Quantum Max Cut on a graph with 9 vertices and 17 edges

On 9 qubits, hᵢⱼ = (1 − SWAPᵢⱼ)/2 projects on a singlet. Bound the top eigenvalue λ of Σ hᵢⱼ over the 17 edges 1–2, 1–4, 1–7, 2–3, 2–5, 2–7, 3–4, 3–7, 4–5, 4–8, 5–6, 5–9, 6–7, 6–8, 7–8, 7–9, 8–9.

Bounds are rounded outwards (lower ones down, upper ones up). Percentages come from the printed bounds, and the share of λ that the matching achieves is rounded down.

Any state's score bounds λ from below. A maximum cut, {1,3,5,7,8} | {2,4,6,9}, misses 1–7, 3–7, 7–8, and scores 14/2 as a product state. Singlets on the matching 2–3, 4–8, 5–9, 6–7 leave 1/4 on the other edges, and score 4 + 13/4 = 7.25.

From above, a star of d edges has Σh ≤ (d+1)/2, so the positive parts of 2⟨h⟩ − 1 form a fractional matching. Its dual, yᵢ + yⱼ ≥ 1 with y = 1/2 on every vertex, gives λ ≤ (17 + 4.5)/2 = 10.75.

Squares of Hermitian operators are nonnegative, and expand by h² = h and {hᵢⱼ, hᵢₖ} = (hᵢⱼ + hᵢₖ − hⱼₖ)/2. Images are under the 8 symmetries generated by (6 9), (1 3) and (1 6)(2 8)(3 9)(4 5).
  (2 − (h₁₂ + h₁₄ + h₁₇))² = 4 − 2(h₁₂ + h₁₄ + h₁₇) − 0.5(h₂₄ + h₂₇ + h₄₇), weight 36, 4 images
  (8 − 4(h₁₂ + h₂₃) − 3h₂₅ − 2h₂₇)² = 64 − 30(h₁₂ + h₂₃) − 24h₂₅ − 17h₂₇ − 8h₁₃ − 6(h₁₅ + h₃₅) − 4(h₁₇ + h₃₇) − 3h₅₇, weight 3, 2 images
  (7 − 3(h₁₄ + h₃₄ + h₄₈) − 2h₄₅)² = 49 − 21(h₁₄ + h₃₄ + h₄₈) − 15h₄₅ − 4.5(h₁₃ + h₁₈ + h₃₈) − 3(h₁₅ + h₃₅ + h₅₈), weight 8, 2 images
  (5 − 2(h₁₇ + h₃₇ + h₆₇ + h₇₉))² = 25 − 10(h₁₇ + h₃₇ + h₆₇ + h₇₉) − 2(h₁₃ + h₁₆ + h₁₉ + h₃₆ + h₃₉ + h₆₉), weight 8
  (3 − 2(h₁₂ + h₁₇ + h₂₇))² = 9 − 6(h₁₂ + h₁₇ + h₂₇), weight 13, 4 images
The weighted sum is ≥ 0, with constant 4×36×4 + 2×3×64 + 2×8×49 + 8×25 + 4×13×9 = 2412. Dropping non-edges, each coefficient of −h should reach 240:
  1–2, 2–3, 6–8, 8–9: 36×2 + 3×30 + 13×6 = 240
  1–4, 3–4, 5–6, 5–9: 36×2 + 8×21 = 240
  1–7, 3–7, 6–7, 7–9: 36×2 + 3×4 + 8×10 + 13×6 = 242
  2–5, 4–8: 3×24 + 8×21 = 240
  2–7, 7–8: 2×36×0.5 + 3×17 + 2×13×6 = 243
  4–5: 2×8×15 = 240
So λ ≤ 2412/240 = 10.05.

Diagonalization certifies 9.16569 ≤ λ ≤ 9.16570. Measured from the lower end, the stars are 17% off and these squares 9.6%. At level k of a hierarchy, a semidefinite program finds the best sum of squares of degree-k polynomials in Paulis or swaps:
  Pauli level 1 (13 moments): λ ≤ 13.3667, 46% off
  swap level 1 (102 moments): λ ≤ 9.3576, 2.1% off
  Pauli level 2 (102 moments): λ ≤ 9.2815, 1.3% off
  swap level 1 plus products of two edges (277 moments, 0.3 s): λ ≤ 9.16570, <0.001% off

Uncertified ⟨h⟩ at swap level 1 (in brackets, the top eigenstate), for one edge of each symmetry class: 0.64 (0.59) on 1–2, 0.62 (0.58) on 1–4, 0.53 (0.52) on 1–7, 0.60 (0.62) on 2–5, 0.24 (0.27) on 2–7, 0.54 (0.59) on 4–5. The relaxation puts 12.189 on the 36 pairs within {1…9}, where a total spin ≥ 1/2 allows (9 − 1)(9 + 3)/8 = 12. That constraint alone gives 9.3088, closing 25% of the gap.

Total spin 9/2 scores 0. For each lower total spin S, the top eigenvalue, and its bound from swap level 1 with ⟨hS²⟩ = S(S+1)⟨h⟩ imposed:
  S = 7/2, irrep [8,1], dimension 9 − 1 = 8: x/2 ≈ 3.651, where x² − 11x + 27 = 0; bound 3.652
  S = 5/2, irrep [7,2], dimension 36 − 9 = 27: 6.479; bound 6.519
  S = 3/2, irrep [6,3], dimension 84 − 36 = 48: 8.271; bound 8.391
  S = 1/2, irrep [5,4], dimension 126 − 84 = 42: 9.166; bound 9.265
Only S = 1/2 has a bound reaching λ.

By the printed squares alone, the matching achieves 7.25/10.05 ≥ 72.1% of λ.